Effective mass along ∇x from the ground state's density, in a body-centred cubic lattice with space group I4₁32

In the infinite continuum, H = −∇² + (∇²√ρ)/√ρ has ground state √ρ, where

ρ = 1 + 0.3 C₁
C₁ = sin(x + y) + sin(x − y) + cyclic

For small k along ∇x the lowest band is φ|k|². Bound φ = m/m*, which is also a mean-field condensate's superfluid fraction at this density. “+ cyclic” adds the two images, under x → y → z → x, of all the terms before it in its sum.

Bounds are rounded outwards (lower ones down, upper ones up). Percentages come from the printed numbers.

For periodic u, the state √ρ exp(iκ(x + u)) has energy κ²J, where J = ⟨ρ|∇(x + u)|²⟩ is a mean over the cell. The best u is exact to order κ², so φ = min J. Subdividing the cell proves 0.09 ≤ ρ ≤ 1.91, so φ ≥ 0.09. By Cauchy–Schwarz, any conserved current also gives a lower bound. A uniform one gives φ ≥ 1/⟨1/ρ⟩ ≥ 0.62, and straight streamlines (Leggett) the mean of each line's harmonic mean, φ ≥ 0.77. At fixed x, ρ averages to 1, so no u(x) improves on φ ≤ 1.

Any u has a residual r = ∇·ρ∇(x + u), and correcting it would lower J by exactly ⟨r (−∇·ρ∇)⁻¹ r⟩. Replacing ρ there by its extremes puts the minimum between J − R/0.09 and J − R/1.91, where R = ⟨r (−∇²)⁻¹ r⟩. These four waves are needed, with −∇²f = tf:

wave | t | mean square
f₁ = cos x cos y − sin x sin z | 2 | 1/2
f₂ = cos 2x cos y sin z | 6 | 1/8
f₃ = cos x sin 2y cos z − sin x sin y sin 2z | 6 | 1/4
f₄ = sin 2x cos 2y + sin 2x cos 2z | 8 | 1/2

∇x·∇C₁ = 2 f₁. So u = 0 has r = 0.6 f₁ and R = 0.6²×(1/2)/2 ≈ 0.09000, giving 0.00 ≤ φ ≤ 0.96, which gains nothing from below. Next vary u in f₁.

−∇·(C₁∇f₁) = 6 f₂ + 3 f₃ + 2 f₄

With coefficient c₁, J = 1 − 0.6 c₁ + c₁². Near its minimum, u = 0.3 f₁ has J ≈ 0.910 and
r = −0.54 f₂ − 0.27 f₃ − 0.18 f₄.
Then R ≈ 0.0111 (55% from f₂, 27% from f₃ and the rest from f₄), so 0.78 ≤ φ ≤ 0.91. The best u has the symmetry of ∇x·∇ρ, and all such waves up to a cutoff give:

symmetrized waves in u | J ≤ | φ ≥ | φ ≤ | width/(1 − φ) | time
1 with t ≤ 2 | 0.92 | 0.78 | 0.91 | 122% | 0.9 ms
4 with t ≤ 6 | 0.900 | 0.853 | 0.898 | 42% | 0.8 ms
9 with t ≤ 12 | 0.897 | 0.876 | 0.896 | 19% | 0.8 ms
20 with t ≤ 18 | 0.8944 | 0.8883 | 0.8941 | 5.4% | 1 ms
44 with t ≤ 30 | 0.8937 | 0.8919 | 0.8936 | 1.6% | 2 ms
107 with t ≤ 54 | 0.89339 | 0.89320 | 0.89338 | 0.17% | 3 ms
241 with t ≤ 94 | 0.893357 | 0.893336 | 0.893356 | 0.019% | 5 ms
534 with t ≤ 162 | 0.8933529 | 0.8933514 | 0.8933529 | 0.0014% | 16 ms

So 1.1193784 ≤ m*/m ≤ 1.1193804. Second order in ρ − 1 gives 1 − 0.09000, which is provably too high, by about 16% of 1 − φ.

Changing the modulation gives:

ρ | second order | certified φ
1 + 0.15 C₁ | 0.978 | [0.976, 0.977]